Delsarte–Yudin bounds for 52 particles on the sphere S² with the logarithmic repulsion −ln r

N = 52 classical particles lie on the unit sphere in ℝ³, and r is the chord between two. The energy E sums −ln r over all 1326 pairs, and E₀ is its minimum.

Bounds are rounded outwards (lower ones down, upper ones up). Gaps come from the printed bounds, and shares of the gap are rounded so that they add up.

With t = x·y = 1 − r²/2, a pair has f(t) = −½ ln(2 − 2t). The zonal polynomials of S² are P₁ = t, P₂ = (3t² − 1)/2, P₃ = (5t³ − 3t)/2, P₄ = (35t⁴ − 30t² + 3)/8, P₅ = (63t⁵ − 70t³ + 15t)/8, P₆ = (231t⁶ − 315t⁴ + 105t² − 5)/16, … By the addition theorem, each structure factor S_k = 1 + (1/26) Σ_pairs P_k(t) is a sum of squares. For h = Σ c_k P_k,
E = 1352 c₀ − 26 h(1) + Σ_pairs (f − h) + 26 Σ_(k≥1) c_k S_k,
so E₀ ≥ 1352 c₀ − 26 h(1) if h ≤ f and c₁, c₂, … ≥ 0.

Where should h touch f? The uniform moments are ⟨t^j⟩ = 0, 1/3, 0, 1/5, 0, 1/7, 0, 1/9, 0, … If S₁ to S_m vanished, a particle's 51 partners would have Σ t^j = 52⟨t^j⟩ − 1 = −1, 49/3, −1, 47/5, −1, 45/7, −1, 43/9, −1, … up to j = m. Rule m, the Gauss or Radau quadrature for these sums, puts w partners at each root t of a polynomial. As f's derivatives are nonnegative, its Hermite interpolant there is an h ≤ f. Each has c_k ≥ 0, and proves E₀ ≥ 26 Σ w f. The last column is the rule's own 1 + Σ w P_(m+1)(t), which no real configuration can make negative. The table skips some m, and its entries are calculated from the unrounded t and w.
m | polynomial | t (w) | f(t) | lower bound | S_(m+1)
1 | 51t + 1 | −0.020 (51) | −0.3563 | −473 | −24
2 | (t + 1)(75t − 23) | −1 (12.73), 0.307 (38.27) | −0.6931, −0.1635 | −392.2 | −27
3 | 72t² + 3t − 23 | −0.586 (25.44), 0.545 (25.56) | −0.5773, 0.04687 | −350.8 | −18
4 | (t + 1)(115t² − 40t − 23) | −1 (5.65), −0.306 (26.05), 0.654 (19.3) | −0.6931, −0.4800, 0.1837 | −334.8 | −19
5 | 215t³ + 15t² − 123t − 3 | −0.780 (14.09), −0.024 (22.56), 0.735 (14.35) | −0.6349, −0.3586, 0.3169 | −324.8 | −14
7 | 315t⁴ + 35t³ − 255t² − 15t + 24 | −0.865 (8.77), −0.360 (16.45), 0.300 (16.51), 0.814 (9.27) | −0.6583, −0.5003, −0.1680, 0.4944 | −316.90 | −11
9 | 1701t⁵ + 315t⁴ − 1750t³ − 210t² + 345t + 15 | −0.910 (5.89), −0.559 (11.91), −0.043 (14.2), 0.477 (12.15), 0.849 (6.85) | −0.6702, −0.5685, −0.3675, −0.02215, 0.5997 | −314.464 | −8.2
11 | 1848t⁶ + 693t⁵ − 2205t⁴ − 630t³ + 630t² + 105t − 25 | −0.939 (4.04), −0.692 (8.55), −0.305 (11.24), 0.142 (11.6), 0.557 (9.65), 0.862 (5.93) | −0.6776, −0.6097, −0.4796, −0.2699, 0.06104, 0.6419 | −313.906 | −2.4
12 | (t + 1)(2145t⁶ + 396t⁵ − 2475t⁴ − 360t³ + 675t² + 60t − 25) | −1 (0.8), −0.888 (4.88), −0.630 (8.38), −0.259 (10.66), 0.165 (11.05), 0.564 (9.36), 0.862 (5.87) | −0.6931, −0.6643, −0.5909, −0.4616, −0.2562, 0.06903, 0.6446 | −313.881 | 5.2
At m = 13, the rule has a root outside (−1, 1). Rule 12 has S₁₄ = 12, S₁₅ = −5.5, S₁₆ = −1.6, S₁₇ = 0.76, S₁₈ = −0.040.

For an explicit h of degree 5, round the nodes to −0.8, −0.8, 0, 0, 0.7, 0.7 (doubled where h is tangent). Calculated unrounded and shown to 4 decimals, f's divided differences are
order 0: −0.6405, −0.6405, −0.3466, −0.3466, 0.2554, 0.2554
order 1: 0.2778, 0.3674, 0.5, 0.86, 1.6667
order 2: 0.112, 0.1658, 0.5143, 1.1524
order 3: 0.0673, 0.2323, 0.9116
order 4: 0.11, 0.4529
order 5: 0.2286
h = −0.6405 + 0.2778(t + 0.8) + 0.112(t + 0.8)² + 0.0673(t + 0.8)²t + 0.11(t + 0.8)²t² + 0.2286(t + 0.8)²t²(t − 0.7)
= −0.3466 + 0.5t + 0.1876t² + 0.1336t³ + 0.3157t⁴ + 0.2286t⁵
= −0.2209 + 0.6781 P₁ + 0.3055 P₂ + 0.155 P₃ + 0.0722 P₄ + 0.029 P₅.
Here f − h = (t + 0.8)²t²(t − 0.7)² f⁽⁶⁾(ξ)/720 ≥ 0, h(1) = 1.019 and E₀ ≥ −326.

Rule 12 violates S₁₅ ≥ 0. Linear programs go further, with h ≤ f proved in interval arithmetic.
degree | k > 12 held at S_k ≈ 0 | nearest shells t (w) with w ≥ 0.01, uncertified | lower bound | next S_k ≤ −0.002 (k ≤ 34) | seconds
15 | 15 | 0.17 (10.9), 0.565 (9.32), 0.862 (5.86) | −313.878 | S₁₆ = −6.9 | 0.09
16 | 15, 16 | 0.184 (10.24), 0.568 (9.19), 0.863 (5.84) | −313.874 | S₁₇ = −6.5 | 0.09
17 | 15, 16, 17 | 0.23 (7.5), 0.572 (8.93), 0.863 (5.82) | −313.868 | S₁₈ = −5.2 | 0.1
18 | 15, 16, 17, 18 | 0.315 (4.17), 0.578 (8.48), 0.863 (5.79) | −313.862 | S₁₉ = −5.1 | 0.1
34 | 15, 16, 17, 18, 19, 20, 21, 23, 30, 31, 32, 33, 34 | 0.506 (5.55), 0.618 (4.44), 0.864 (5.71) | −313.847 | – | 0.2

The best of 1000 numerical descents has, numerically, the point group C3, 18 kinds of site and the Delaunay coordinations 5 (×12), 6 (×40), with t from −0.991 to 0.885. Its verified energy gives −313.847 ≤ E₀ ≤ −313.732. Random positions average −256.11, so the correlation energy (the amount that the upper bound saves) is 57.62. Relative to the correlation energy, the gap is 276% at degree 1, 136% at 2, 64% at 3, 37% at 4, 19% at 5, 5.5% at 7, 1.3% at 9, 0.30% at 11, 0.26% at 12, 0.25% at 15, 0.25% at 16, 0.24% at 17, 0.23% at 18 and 0.20% at 34.

Of the remaining gap of 0.115, Σ (f − h) supplies 48.7% (all shares are uncertified, and from unrounded values). Here the trial's pairs are assigned to the relaxed optimum's nearest shell in t, for the first 7 of 13:
r | partners, relaxed | partners, trial | share of gap
0.522 | 5.71 | 5.77 | 40.3%
0.874 | 4.44 | 4.5 | 2.0%
0.994 | 5.55 | 5.77 | 0.2%
1.237 | 1.10 | 2.42 | under 0.1%
1.275 | 5.30 | 1.85 | under 0.1%
1.341 | 2.07 | 4.27 | under 0.1%
1.404 | 3.65 | 3.81 | under 0.1%
The S_k supply 51.3%, with 21.1% from those that the next table leaves out. Forbidding P_k at degree 34 adds the last column to the relative gap. A 0 means zero within the solvers' tolerance.
k | c_k | relaxed S_k | trial S_k | share of gap | loss
1 | 0.721 | 0 | 0 | 0% | 835%
2 | 0.370 | 0 | 3.8×10⁻⁹ | under 0.1% | 235%
9 | 0.0119 | 0 | 0.032 | 8.7% | 2.1%
10 | 0.00502 | 0 | 0.046 | 5.2% | 0.91%
11 | 0.00178 | 0 | 0.035 | 1.4% | 0.29%
12 | 0 | 0.16 | 1.6 | 0% | 0
13 | 0 | 8.4 | 6.6 | 0% | 0
14 | 0 | 2.8 | 1.8 | 0% | 0
15 | 0.000621 | 0 | 0.62 | 8.7% | 0.033%
16 | 0.000639 | 0 | 0.43 | 6.2% | 0.030%

No slack term can exceed the gap, so a ground state has every r ≥ 0.27 (by interval bounds on the last f − h; the trial's least is 0.479) and S₁ ≤ 0.115/(26c₁) ≤ 0.0062, or |Σx| ≤ 0.57.